Lattice gas on the hcp lattice, with a hard core, V₁′, V₂, V₃ and V₄

The infinite hcp lattice consists of the integer points (x, y, z) with x − y ≡ 0 mod 3 for even z and x − y ≡ 1 mod 3 for odd z, with metric R² = x² + xy + y² + 2z². Each site has an occupation n = 0 or 1, and H = Σ V nᵢnⱼ, counting each pair once, with couplings labelled by symmetry class. No two particles may form a pair of class 1.

class | R² | example | pairs per site
1 | 3 | (0,0,0) to (1,1,0), Δz = 0 | 3
1′ | 3 | (0,0,0) to (1,0,1), Δz = ±1 | 3
2 | 6 | (0,0,0) to (0,2,1) | 3
3 | 8 | (0,0,0) to (0,0,2) | 1
4 | 9 | (0,0,0) to (2,1,1), Δz = ±1 | 6

Bound the least energy per site E₀ at each density θ from 0 to close packing, for (V₁′, V₂, V₃, V₄) = (5, −2, −1, −1), (8, −3, 4, 2), (8, 1, −3, 6), (12, 5, −5, 1), (5, 4, −2, 1), (−4, 3, −4, −4), (12, 1, 2, 3), (20, −9, 19, 2) and (12, 3, 6, 1).

With spatial averages θ = ⟨n⟩ and P = ⟨nᵢnⱼ⟩, the energy per site is E = 3V₁′P₁′ + 3V₂P₂ + V₃P₃ + 6V₄P₄. An inequality that holds in every state of a small cluster can be averaged over all the cluster's symmetry images. That makes it a linear constraint on these moments in any configuration, periodic or not. Below, a, b, c, … are the values on a cluster's sites, in order, and brackets give the classes of their pairs. Coexisting domains of two structures attain the chord between their points (θ, E). Kanamori's method proves a chord to be E₀ by writing E minus the chord as a sum of nonnegative terms.

For (5, −2, −1, −1), E = 15P₁′ − 6P₂ − P₃ − 6P₄. A search of periodic cells suggests these structures, with moments (θ, P₁′, P₂, P₃, P₄):
I: the empty lattice; (0, 0, 0, 0, 0); E = 0
II: particles only where y + 2z ≡ 0 mod 4 (8-site cell, space group Pmmn); (1/4, 0, 1/6, 1/4, 1/12); E = −7/4
III: particles only where x + y ≡ 0 mod 3 (6-site cell, space group Cmcm); (1/3, 1/9, 1/9, 1/3, 1/9); E = 0

On the pair a (0,0,0), b (0,0,2) [in class 3], L₁ = ⟨b(1−a)⟩ = θ − P₃ ≥ 0.
On the tetrahedron a (0,0,0), b (1,0,1), c (2,1,1), d (0,2,1) [bc, bd, cd excluded; ab in class 1′; ad in 2; ac in 4], the integer N = b+c+d−a has ⟨N⟩ = 2θ and ⟨N²⟩ = 4θ − 2P₁′ − 2P₂ − 2P₄, so N(N−1) ≥ 0 gives L₂ = θ − P₁′ − P₂ − P₄ ≥ 0.
Chord I–II is exact, as E + 7θ = L₁ + 6L₂ + 21P₁′ ≥ 0.
On the regular tetrahedron a (2,−1,0), b (0,0,0), c (1,1,0), d (1,0,1) [ab, ac, bc excluded; ad, bd, cd in 1′], N = a+b+c+d has ⟨N⟩ = 4θ and ⟨N²⟩ = 4θ + 6P₁′, so (N−1)(N−2) ≥ 0 gives L₃ = 1 − 4θ + 3P₁′ ≥ 0.
Chord II–III is exact, as E − (21θ − 7) = L₁ + 6L₂ + 7L₃ ≥ 0.
On (0,0,0), (1,1,0), (−1,2,0) [all pairs excluded], only one particle fits, so L₄ = 1 − 3θ ≥ 0.
Also 1/3 − θ = (1/3)L₄, so III is close-packed.

So at chemical potential μ the ground state has θ = 1/4 for −7 < μ < 21. A linear program at fixed θ also bounds E₀, starting from the range that the one-site moment leaves each term alone (Fréchet's inequalities). The table gives its bound at the θ of II and III as larger clusters are admitted, and the worst gap there, relative to |E| = 7/4 of II.

θ | 1/4 | 1/3 | gap
each term alone (Fréchet) | −13/4 | −13/3 | 248%
plus L on ≤ 3 sites | −13/4 | −13/3 | 248%
plus L on ≤ 4 sites | −7/4 | 0 | 0

For (8, −3, 4, 2), E = 24P₁′ − 9P₂ + 4P₃ + 12P₄. The candidates are:
I: θ = 0, E = 0
IV: particles only at (0,0,0), (0,2,1), with periods (0,0,2), (2,2,0), (−2,4,0) (8-site cell, D0₁₉ order); (1/4, 0, 1/4, 1/4, 0); E = −5/4
V: particles only where x + y − z ≡ 0 mod 3 (6-site cell, space group C2/c); (1/3, 1/9, 1/9, 0, 1/9); E = 3

On (0,0,0), (0,2,1), (0,0,2) [ab, bc in 2; ac in 3], (a−b+c)(a−b+c−1) ≥ 0 gives L₅ = θ − 2P₂ + P₃ ≥ 0.
Chord I–IV is exact, as E + 5θ = (1/2)L₁ + (9/2)L₅ + 24P₁′ + 12P₄ ≥ 0.
On the tetrahedron a (0,0,0), b (1,1,0), c (−1,2,0), d (1,0,1) [ab, ac, bc excluded; ad, bd in 1′; cd in 2], N = a+b+c−d has ⟨N⟩ = 2θ and ⟨N²⟩ = 4θ − 4P₁′ − 2P₂, so N(N−1) ≥ 0 gives L₆ = θ − 2P₁′ − P₂ ≥ 0.
On a (1,0,−1), b (1,1,0), c (2,2,0), d (0,3,0), e (1,0,1) [bc, bd, cd excluded; ab, be in 1′; ae in 3; ac, ad, ce, de in 4], N = a+b+c+d+e has ⟨N⟩ = 5θ and ⟨N²⟩ = 5θ + 4P₁′ + 2P₃ + 8P₄, so (N−1)(N−2) ≥ 0 gives L₇ = 1 − 5θ + 2P₁′ + P₃ + 4P₄ ≥ 0.
Chord IV–V is exact, as E − (51θ − 14) = 4L₂ + 10L₃ + 5L₆ + 4L₇ ≥ 0.
So θ = 1/4 for −5 < μ < 51. At θ = 1/3 the linear program's bound, with Fréchet's inequalities always kept, drops from 3 to 1/12 without L₃, 31/12 without L₆ and 5/3 without L₇. No other single L matters there.

For (8, 1, −3, 6), E = 24P₁′ + 3P₂ − 3P₃ + 36P₄. The candidates are:
I: θ = 0, E = 0
VI: particles only where 2x + 3z ≡ 0 mod 6 (6-site cell, space group P-62m); (1/6, 0, 0, 1/6, 0); E = −1/2
IV: θ = 1/4, E = 0
III: θ = 1/3, E = 6

Chord I–VI is exact, as E + 3θ = 3L₁ + 24P₁′ + 3P₂ + 36P₄ ≥ 0.
On a (0,0,0), b (1,1,0), c (−1,2,0), d (1,0,1), e (2,1,1), f (0,2,1) [ab, ac, bc, de, df, ef excluded; ad, bd, be, bf, cf in 1′; af, cd in 2; ae, ce in 4], N = a+b+c+d+e+f has ⟨N⟩ = 6θ and ⟨N²⟩ = 6θ + 10P₁′ + 4P₂ + 4P₄, so (N−1)(N−2) ≥ 0 gives L₈ = 1 − 6θ + 5P₁′ + 2P₂ + 2P₄ ≥ 0.
Chord VI–IV is exact, as E − (6θ − 3/2) = 3L₁ + (3/2)L₈ + (33/2)P₁′ + 33P₄ ≥ 0.
Chord IV–III is exact, as E − (72θ − 18) = 3L₁ + 33L₆ + 18L₈ ≥ 0.
So θ = 1/6 for −3 < μ < 6 and θ = 1/4 for 6 < μ < 72. At θ = 1/3 the linear program's bound drops from 6 to 13/4 without L₆ and 8/3 without L₈. No other single L matters there.

For (12, 5, −5, 1), E = 36P₁′ + 15P₂ − 5P₃ + 6P₄. The candidates are:
I: θ = 0, E = 0
VI: θ = 1/6, E = −5/6
II: θ = 1/4, E = 7/4
III: θ = 1/3, E = 14/3

Chord I–VI is exact, as E + 5θ = 5L₁ + 36P₁′ + 15P₂ + 6P₄ ≥ 0.
On the regular octahedron a (0,0,0), b (1,1,0), c (−1,2,0), d (1,0,1), e (−1,1,1), f (0,2,1) [ab, ac, bc, de, df, ef excluded; ad, ae, bd, bf, ce, cf in 1′; af, be, cd in 2], N = a+b+c+d+e+f has ⟨N⟩ = 6θ and ⟨N²⟩ = 6θ + 12P₁′ + 6P₂, so (N−1)(N−2) ≥ 0 gives L₉ = 1 − 6θ + 6P₁′ + 3P₂ ≥ 0.
Chord VI–II is exact, as E − (31θ − 6) = 5L₁ + 3L₈ + 3L₉ + 3P₁′ ≥ 0.
Chord II–III is exact, as E − (35θ − 7) = 5L₁ + L₃ + 3L₈ + 3L₉ ≥ 0.
So θ = 1/6 for −5 < μ < 31 and θ = 1/4 for 31 < μ < 35. At θ = 1/3 the linear program's bound drops from 14/3 to 25/6 without L₈ and 11/3 without L₉. No other single L matters there.

For (5, 4, −2, 1), E = 15P₁′ + 12P₂ − 2P₃ + 6P₄. The candidates are:
I: θ = 0, E = 0
VI: θ = 1/6, E = −1/3
VII: particles only where x + y + 4z ≡ 0, 3 mod 8 (16-site cell, space group Pnma); (1/4, 1/12, 0, 1/4, 1/24); E = 1
III: θ = 1/3, E = 3

Chord I–VI is exact, as E + 2θ = 2L₁ + 15P₁′ + 12P₂ + 6P₄ ≥ 0.
Chord VI–VII is exact, as E − (16θ − 3) = 2L₁ + 3L₈ + 6P₂ ≥ 0.
On the sites of L₃, N = a+b+c−d has ⟨N⟩ = 2θ and ⟨N²⟩ = 4θ − 6P₁′, so N(N−1) ≥ 0 gives L₁₀ = θ − 3P₁′ ≥ 0.
Chord VII–III is exact, as E − (24θ − 5) = 2L₁ + 3L₈ + 2L₉ + 4L₁₀ ≥ 0.
So θ = 1/6 for −2 < μ < 16 and θ = 1/4 for 16 < μ < 24. At θ = 1/3 the linear program's bound drops from 3 to 5/2 without L₈, 7/3 without L₉ and 7/3 without L₁₀. No other single L matters there.

For (−4, 3, −4, −4), E = −12P₁′ + 9P₂ − 4P₃ − 24P₄. The candidates are:
I: θ = 0, E = 0
VIII: particles only at (0,0,0), (1,0,1), with periods (0,0,2), (2,2,0), (−2,4,0) (8-site cell, space group Cmcm); (1/4, 1/12, 0, 1/4, 1/12); E = −4
III: θ = 1/3, E = −13/3

On the tetrahedron a (0,0,0), b (1,1,0), c (−1,2,0), d (0,−1,1) [ab, ac, bc excluded; ad in 1′; bd, cd in 4], N = a+b+c−d has ⟨N⟩ = 2θ and ⟨N²⟩ = 4θ − 2P₁′ − 4P₄, so N(N−1) ≥ 0 gives L₁₁ = θ − P₁′ − 2P₄ ≥ 0.
Chord I–VIII is exact, as E + 16θ = 4L₁ + 12L₁₁ + 9P₂ ≥ 0.
Chord VIII–III is exact, as E − (−4θ − 3) = 4L₁ + 3L₉ + 6L₁₀ + 12L₁₁ ≥ 0.
So θ = 1/4 for −16 < μ < −4. At θ = 1/3 the linear program's bound drops from −13/3 to −16/3 without L₁₀. No other single L matters there.

For (12, 1, 2, 3), E = 36P₁′ + 3P₂ + 2P₃ + 18P₄. The candidates are:
I: θ = 0, E = 0
IX: particles only where 2x − z ≡ 1 mod 6 (6-site cell, space group R32); (1/6, 0, 0, 0, 0); E = 0
IV: θ = 1/4, E = 5/4
V: θ = 1/3, E = 19/3

Chord I–IX is exact, as E = 36P₁′ + 3P₂ + 2P₃ + 18P₄ ≥ 0.
On a (0,0,0), b (1,1,0), c (−1,2,0), d (0,−1,1), e (1,0,1), f (−1,1,1), g (0,2,1), k (0,0,2), add these lines, whose means follow the arrows:
  −(a + b + c + d + e + f) → −6θ
  ad + ae + af + be + bg + cf + cg + dk → 8P₁′
  bf + ce − gk → P₂
  ak → P₃
  bd + cd → 2P₄
Over 48 allowed states the least sum is −1, so L₁₂ = 1 − 6θ + 8P₁′ + P₂ + P₃ + 2P₄ ≥ 0.
Chord IX–IV is exact, as E − (15θ − 5/2) = (1/2)L₈ + 2L₁₂ + (35/2)P₁′ + 13P₄ ≥ 0.
Chord IV–V is exact, as E − (61θ − 14) = 7L₃ + 7L₆ + 2L₇ + 5L₈ ≥ 0.
So θ = 1/6 for 0 < μ < 15 and θ = 1/4 for 15 < μ < 61. At θ = 1/3 the linear program's bound drops from 19/3 to 23/4 without L₆ and 11/2 without L₈. No other single L matters there.

For (20, −9, 19, 2), E = 60P₁′ − 27P₂ + 19P₃ + 12P₄. The candidates are:
I: θ = 0, E = 0
X: particles only at (0,0,0), (0,2,1), (1,3,3), (1,1,4), with periods (2,2,0), (−2,4,0), (0,0,6) (24-site cell, space group Cmce); (1/6, 0, 1/12, 0, 0); E = −9/4
IV: θ = 1/4, E = −2
V: θ = 1/3, E = 5

Chord I–X is exact, as E + (27/2)θ = (27/2)L₅ + 60P₁′ + (11/2)P₃ + 12P₄ ≥ 0.
On a (0,0,0), b (−2,1,0), c (1,1,0), d (−1,2,0), e (0,−1,1), f (1,0,1), g (−1,1,1), k (0,2,1), l (0,0,2), add:
  k − (a + b + c + d + e + f + g) → −6θ
  2(ae + el) + af + ag + bg + cf + ck + dg + dk → 11P₁′
  be + cg + df − ak − 2kl → 0, in class 2
  2al → 2P₃
  bf + bk + ce + de → 4P₄
  bc − ek → 0, in a further class 4′, with R² = 9
Over 72 allowed states the least sum is −1, so L₁₃ = 1 − 6θ + 11P₁′ + 2P₃ + 4P₄ ≥ 0.
Chord X–IV is exact, as E − (3θ − 11/4) = (27/2)L₅ + (11/4)L₁₃ + (119/4)P₁′ + P₄ ≥ 0.
On the triangular bipyramid a (1,0,−1), b (2,−1,0), c (0,0,0), d (1,1,0), e (1,0,1) [bc, bd, cd excluded; ab, ac, ad, be, ce, de in 1′; ae in 3], N = a+b+c+d+e has ⟨N⟩ = 5θ and ⟨N²⟩ = 5θ + 12P₁′ + 2P₃, so (N−1)(N−2) ≥ 0 gives L₁₄ = 1 − 5θ + 6P₁′ + P₃ ≥ 0.
Chord IV–V is exact, as E − (84θ − 23) = 27L₂ + 4L₃ + (39/4)L₇ + (37/4)L₁₄ ≥ 0.
So θ = 1/6 for −27/2 < μ < 3 and θ = 1/4 for 3 < μ < 84.

For (12, 3, 6, 1), E = 36P₁′ + 9P₂ + 6P₃ + 6P₄. The candidates are:
I: θ = 0, E = 0
IX: θ = 1/6, E = 0
XI: particles only where 2x − z ≡ 0 mod 5 (10-site cell, space group C2/c); (1/5, 0, 1/15, 0, 1/15); E = 1
XII: particles only where x + y + 3z ≡ 0, 3 mod 8 (16-site cell, space group P2₁/c); (1/4, 1/24, 1/12, 0, 1/16); E = 21/8
V: θ = 1/3, E = 17/3

Chord I–IX is exact, as E = 36P₁′ + 9P₂ + 6P₃ + 6P₄ ≥ 0.
Chord IX–XI is exact, as E − (30θ − 5) = 2L₉ + 3L₁₂ + 3P₃ ≥ 0.
On a (1,0,−1), b (−1,1,−1), c (0,2,−1), d (2,−1,0), e (0,0,0), f (−2,1,0), g (1,1,0), k (−1,2,0), l (0,3,0), m (0,−1,1), o (1,0,1), p (−1,1,1), r (2,1,1), s (0,2,1), t (−2,3,1), u (0,0,2), v (1,1,2), w (−1,2,2), add:
  −(a + b + c + u + v + w) − 2(d + f + l + m + r + t) − 5(e + g + k + o + p + s) → −48θ
  4(eo + ep + go + gs + kp + ks) + 2(do + em + fp + gr + kt + ls) + ad + ae + ag + be + bf + bk + cg + ck + cl + mu + ou + ov + pu + pw + rv + sv + sw + tw → 54P₁′
  2(es + gp + ko) + dm + dr + fm + ft + lr + lt → 12P₂
  ao + bp + cs + eu + gv + kw → 6P₃
  dp + ds + er + et + fo + fs + gm + gt + km + kr + lo + lp → 12P₄
Over 3,136 allowed states the least sum is −8, so L₁₅ = 4 − 24θ + 27P₁′ + 6P₂ + 3P₃ + 6P₄ ≥ 0.
Chord XI–XII is exact, as E − ((65/2)θ − 11/2) = L₉ + (1/2)L₁₄ + L₁₅ + (5/2)P₃ ≥ 0.
Chord XII–V is exact, as E − ((73/2)θ − 13/2) = 3L₈ + L₉ + (5/2)L₁₄ + (7/2)P₃ ≥ 0.
So θ = 1/6 for 0 < μ < 30, θ = 1/5 for 30 < μ < 65/2 and θ = 1/4 for 65/2 < μ < 73/2.

The searches whose results were kept took 0.7 s, with candidate clusters and inequalities already listed.